A donor with 49 nuclei, in a field

An electron spin 1/2 has H = 300 Sᶻ + Σ A S·I (model values, MHz) with 1 × ³¹P (I = 1/2, A = 30), 24 × ²⁹Si (I = 1/2, A = 20) and 24 × ²⁹Si (I = 1/2, A = 1). Bound the lowest energy E at M = Sᶻ + Σ Iᶻ = −10, 0 and 7.

Bounds are rounded outwards (lower ones down, upper ones up), and the pieces' minima and the coefficients in Hψ/ψ are rounded down. Gains and percentages come from the printed bounds.

A star of bonds has no sign problem, so by Perron–Frobenius each group's total spin K is maximal in the lowest state, K = (1/2, 12, 12). Give each a piece A S·K + βSᶻ − μm, with m = Sᶻ + Kᶻ. These sum to H − μM if Σβ = 300 + 2μ, and then E ≥ μM + the sum of their minima. Their lower Breit–Rabi levels are −A/4 − μm − ½√(A²(K+½)² + 2Aβm + β²), or AK/2 ± β/2 − μm in the stretched states m = ±(K+½). With μ = 0, β = (123, 169, 8) gives E ≥ −70.803 − 210.427 − 10.303 = −291.533 at every M.

Barta's bound is E ≥ min Hψ/ψ for any ψ > 0, with the off-diagonal elements made negative. View a group as 2K qubits with n up, and take ψ = Π zⁿ. To the diagonal energy, flip-flops add −Σ|A|z(2K − n)/2 with the electron up, and −Σ|A|n/(2z) with it down.

M = −10. The basis state Sᶻ = −1/2, Kᶻ = (1/2, 2, −12) gives E ≤ −(300 + 30×1/2 + 20×2 − 1×12)/2 = −171.5. With μ = −7 the minima are:
  A = 30, β = 31, at m = 0: −7.5 − ½√(30² + 31²) ≥ −29.070
  A = 20, β = 249, at m = 1/2: −5 + 3.5 − ½√(250² + 4980 + 249²) ≥ −181.418
  A = 1, β = 6, at m = −25/2 (stretched): 6 − 3 − 87.5 ≥ −84.500
So E ≥ −29.070 − 181.418 − 84.500 + 70 = −224.988. With z = (1.6, 1.2, 0.028), Hψ/ψ is at least:
  electron up, Σn = 14: −295.836 + 39n₁ + 22n₂ + 0.514n₃, least at (0, 0, 14): −288.64
  electron down, Σn = 15: −16.5 − 24.375n₁ − 18.334n₂ − 18.358n₃, least at (1, 0, 14): −297.887
So E ≥ −297.887 by Barta. Diagonalizing 60 states certifies [−215.765, −215.764], with ⟨Kᶻ⟩ ≈ (0.25, 2.12, −11.99).

M = 0. The basis state Sᶻ = −1/2, Kᶻ = (1/2, 12, −12) gives E ≤ −(300 + 30×1/2 + 20×12 − 1×12)/2 = −271.5. With μ = −3 the minima are:
  A = 30, β = 119.9, at m = 0: −7.5 − ½√(30² + 119.9²) ≥ −69.299
  A = 20, β = 162.7, at m = 23/2: −5 + 34.5 − ½√(250² + 74842 + 162.7²) ≥ −172.870
  A = 1, β = 11.4, at m = −25/2 (stretched): 6 − 5.7 − 37.5 ≥ −37.200
So E ≥ −69.299 − 172.870 − 37.200 = −279.369. With z = (1.7, 1.7, 1), Hψ/ψ is at least:
  electron up, Σn = 24: −429 + 40.5n₁ + 27n₂ + n₃, least at (0, 0, 24): −405
  electron down, Σn = 25: −16.5 − 23.824n₁ − 15.883n₂ − n₃, least at (1, 24, 0): −421.516
So E ≥ −421.516 by Barta. Diagonalizing 98 states certifies [−276.3948, −276.3947], with ⟨Kᶻ⟩ ≈ (0.50, 11.99, −12.00).

M = 7. The basis state Sᶻ = −1/2, Kᶻ = (1/2, 12, −5) gives E ≤ −(300 + 30×1/2 + 20×12 − 1×5)/2 = −275. With μ = −0.54 the minima are:
  A = 30, β = 113, at m = 0: −7.5 − ½√(30² + 113²) ≥ −65.958
  A = 20, β = 137.92, at m = 23/2: −5 + 6.21 − ½√(250² + 63443.2 + 137.92²) ≥ −189.162
  A = 1, β = 48, at m = −11/2: −0.25 − 2.97 − ½√(12.5² − 528 + 48²) ≥ −25.199
So E ≥ −65.958 − 189.162 − 25.199 − 3.78 = −284.099. With z = (2.2, 2.6, 71), Hψ/ψ is at least:
  electron up, Σn = 31: −1492.5 + 48n₁ + 36n₂ + 36n₃, least at (0, 24, 7): −376.5
  electron down, Σn = 32: −16.5 − 21.819n₁ − 13.847n₂ − 0.508n₃, least at (1, 24, 7): −374.203
So E ≥ −376.5 by Barta. Diagonalizing 72 states certifies [−279.9358, −279.9357], with ⟨Kᶻ⟩ ≈ (0.50, 11.98, −4.99).

Each bound's distance from the upper end of E's enclosure, relative to that end's gain below the basis state. The last two bounds optimize a log ψ that is quadratic in the n's:
M | gain | pieces | Barta | quadratic, lower | quadratic, upper
−10 | 44.264 | 21% | 186% | −215.770 (0.014%) | −215.764 (<0.01%)
0 | 4.8947 | 61% | 2965% | −281.88 (112%) | −276.3947 (<0.01%)
7 | 4.9357 | 84% | 1956% | −286.32 (129%) | −279.9351 (0.012%)